Effective mass along ∇x from the ground state's density, in a hexagonal lattice with space group P6₃mc

In the infinite continuum, H = −∇² + (∇²√ρ)/√ρ has ground state √ρ, where

ρ = 1 + 0.2 C₁ − 0.3 C₂
C₁ = [sin x − sin y − sin(x − y)] sin z
C₂ = [cos x + cos y + cos(x − y)] sin 2z

The coordinates are the phases of the reciprocal basis vectors, in which ∇² = ∂x² + ∂x∂y + ∂y² + 0.25∂z². For small k along ∇x the lowest band is φ|k|². Bound φ = m/m*, which is also a mean-field condensate's superfluid fraction at this density.

Bounds are rounded outwards (lower ones down, upper ones up). Percentages come from the printed numbers.

For periodic u, the state √ρ exp(iκ(x + u)) has energy κ²J, where J = ⟨ρ|∇(x + u)|²⟩ is a mean over the cell. The best u is exact to order κ², so φ = min J. Subdividing the cell proves 0.09 ≤ ρ ≤ 1.91, so φ ≥ 0.09. By Cauchy–Schwarz, any conserved current also gives a lower bound. A uniform one gives φ ≥ 1/⟨1/ρ⟩ ≥ 0.86. At fixed x, ρ averages to 1, so no u(x) improves on φ ≤ 1.

Any u has a residual r = ∇·ρ∇(x + u), and correcting it would lower J by exactly ⟨r (−∇·ρ∇)⁻¹ r⟩. Replacing ρ there by its extremes puts the minimum between J − R/0.09 and J − R/1.91, where R = ⟨r (−∇²)⁻¹ r⟩. These 33 waves are needed, with −∇²f = tf:

wave | t | mean square
f₁ = cos x sin z | 1.25 | 1/4
f₂ = cos y sin z + cos(x − y) sin z | 1.25 | 1/2
f₃ = sin x sin 2z | 2 | 1/4
f₄ = sin y sin 2z + sin(x − y) sin 2z | 2 | 1/2
f₅ = cos z | 0.25 | 1/2
f₆ = sin x | 1 | 1/2
f₇ = sin y + sin(x − y) | 1 | 1
f₈ = cos x cos z | 1.25 | 1/4
f₉ = cos y cos z + cos(x − y) cos z | 1.25 | 1/2
f₁₀ = sin x cos 2z | 2 | 1/4
f₁₁ = sin y cos 2z + sin(x − y) cos 2z | 2 | 1/2
f₁₂ = cos 3z | 2.25 | 1/2
f₁₃ = sin(2x − y) + sin(x + y) | 3 | 1
f₁₄ = cos(2x − y) cos z + cos(x + y) cos z | 3.25 | 1/2
f₁₅ = cos x cos 3z | 3.25 | 1/4
f₁₆ = cos y cos 3z + cos(x − y) cos 3z | 3.25 | 1/2
f₁₇ = cos(x − 2y) cos z | 3.25 | 1/4
f₁₈ = sin 2x | 4 | 1/2
f₁₉ = sin(2x − y) cos 2z + sin(x + y) cos 2z | 4 | 1/2
f₂₀ = sin 2y + sin(2x − 2y) | 4 | 1
f₂₁ = cos 2x cos z | 4.25 | 1/4
f₂₂ = cos 2y cos z + cos(2x − 2y) cos z | 4.25 | 1/2
f₂₃ = sin 2x cos 2z | 5 | 1/4
f₂₄ = sin 2y cos 2z + sin(2x − 2y) cos 2z | 5 | 1/2
f₂₅ = sin x cos 4z | 5 | 1/4
f₂₆ = sin y cos 4z + sin(x − y) cos 4z | 5 | 1/2
f₂₇ = cos(2x − y) cos 3z + cos(x + y) cos 3z | 5.25 | 1/2
f₂₈ = cos(x − 2y) cos 3z | 5.25 | 1/4
f₂₉ = cos 2x cos 3z | 6.25 | 1/4
f₃₀ = cos 2y cos 3z + cos(2x − 2y) cos 3z | 6.25 | 1/2
f₃₁ = sin(2x − y) cos 4z + sin(x + y) cos 4z | 7 | 1/2
f₃₂ = sin 2x cos 4z | 8 | 1/4
f₃₃ = sin 2y cos 4z + sin(2x − 2y) cos 4z | 8 | 1/2

∇x·∇C₁ = f₁ − 0.5 f₂ and ∇x·∇C₂ = −f₃ − 0.5 f₄. So u = 0 has r = 0.2 f₁ − 0.1 f₂ + 0.3 f₃ + 0.15 f₄ and R = 0.2²×(1/4)/1.25 + 0.1²×(1/2)/1.25 + 0.3²×(1/4)/2 + 0.15²×(1/2)/2 ≈ 0.028875, giving 0.679 ≤ φ ≤ 0.985, which gains nothing from below. Next vary u in f₁, f₂, f₃ and f₄.

−∇·(C₁∇f₁) = (1/8) f₇ − (1/4) f₁₁ − (3/8) f₁₃ + (1/2) f₁₈ + (1/2) f₁₉ − (5/8) f₂₃
−∇·(C₂∇f₁) = −(1/16) f₅ + (1/16) f₉ − (3/16) f₁₂ + (5/16) f₁₄ − (5/16) f₁₆ + (7/16) f₂₁ − (9/16) f₂₇ − (11/16) f₂₉
−∇·(C₁∇f₂) = −(1/4) f₆ + (1/8) f₇ + (1/2) f₁₀ − (1/4) f₁₁ + (3/8) f₁₃ − (1/2) f₁₉ − (1/2) f₂₀ + (5/8) f₂₄
−∇·(C₂∇f₂) = −(1/8) f₅ + (1/8) f₈ + (1/16) f₉ − (3/8) f₁₂ + (5/16) f₁₄ − (5/8) f₁₅ − (5/16) f₁₆ + (5/8) f₁₇ + (7/16) f₂₂ − (9/16) f₂₇ − (9/8) f₂₈ − (11/16) f₃₀
−∇·(C₁∇f₃) = (1/8) f₅ − (1/4) f₉ − (3/8) f₁₂ + (1/2) f₁₄ + (1/2) f₁₆ − (5/8) f₂₁ − (3/4) f₂₇ + (7/8) f₂₉
−∇·(C₂∇f₃) = (1/8) f₇ + (3/8) f₁₃ + (1/2) f₁₈ − (5/8) f₂₆ − (7/8) f₃₁ − f₃₂
−∇·(C₁∇f₄) = −(1/4) f₅ + (1/2) f₈ + (1/4) f₉ + (3/4) f₁₂ − (1/2) f₁₄ − f₁₅ − (1/2) f₁₆ − f₁₇ + (5/8) f₂₂ + (3/4) f₂₇ + (3/2) f₂₈ − (7/8) f₃₀
−∇·(C₂∇f₄) = (1/4) f₆ − (1/8) f₇ + (3/8) f₁₃ + (1/2) f₂₀ − (5/4) f₂₅ + (5/8) f₂₆ − (7/8) f₃₁ − f₃₃

With coefficients c₁, c₂, c₃ and c₄, J = 1 − 0.1 c₁ + 0.1 c₂ − 0.15 c₃ − 0.15 c₄ + 0.3125 c₁² + 0.625 c₂² + 0.5 c₃² + c₄². Near its minimum, u = 0.16 f₁ − 0.08 f₂ + 0.15 f₃ + 0.07 f₄ has J ≈ 0.9712 and
r = 0.01 f₄ − 0.00025 f₅ + 0.00125 f₆ + 0.001 f₇ − 0.01 f₈ + 0.0055 f₉ + 0.008 f₁₀ + 0.004 f₁₁ + 0.00075 f₁₂ + 0.04275 f₁₃ − 0.0005 f₁₄ + 0.029 f₁₅ − 0.0155 f₁₆ − 0.001 f₁₇ + 0.0065 f₁₈ − 0.024 f₁₉ + 0.0025 f₂₀ + 0.03975 f₂₁ − 0.01925 f₂₂ + 0.02 f₂₃ + 0.01 f₂₄ − 0.02625 f₂₅ − 0.015 f₂₆ − 0.0015 f₂₇ + 0.006 f₂₈ − 0.05925 f₂₉ + 0.02875 f₃₀ − 0.05775 f₃₁ − 0.045 f₃₂ − 0.021 f₃₃.
Then R ≈ 0.00162 (its largest parts being 38% from f₁₃, 15% from f₃₁ and 8.7% from f₂₉), so 0.953 ≤ φ ≤ 0.971. The best u has the symmetry of ∇x·∇ρ, and all such waves up to a cutoff give:

symmetrized waves in u | J ≤ | φ ≥ | φ ≤ | width/(1 − φ) | time
12 with t ≤ 2 | 0.972 | 0.953 | 0.971 | 58% | 1 ms
27 with t ≤ 4 | 0.9703 | 0.9602 | 0.9698 | 31% | 1 ms
64 with t ≤ 7.25 | 0.9694 | 0.9669 | 0.9693 | 7.8% | 6 ms
150 with t ≤ 13.25 | 0.96909 | 0.96875 | 0.96907 | 1.0% | 9 ms
344 with t ≤ 25 | 0.969039 | 0.969000 | 0.969037 | 0.12% | 18 ms
533 with t ≤ 33.25 | 0.969034 | 0.969023 | 0.969034 | 0.036% | 47 ms

So 1.031955 ≤ m*/m ≤ 1.031968. The table's percentages take 1 − φ as 0.030966. Second order in ρ − 1 gives 1 − 0.028875, which is provably too high, by about 6.8% of 1 − φ. Along ∇z, φ lies in [0.9565, 0.9566], so that direction is heavier.

Changing the modulation gives:

ρ | second order | certified φ
1 + 0.1 C₁ − 0.15 C₂ | 0.9928 | [0.9926, 0.9927]
1 − 0.3 C₂ | 0.9831 | [0.9821, 0.9822]
1 + 0.2 C₁ | 0.9880 | [0.9876, 0.9877]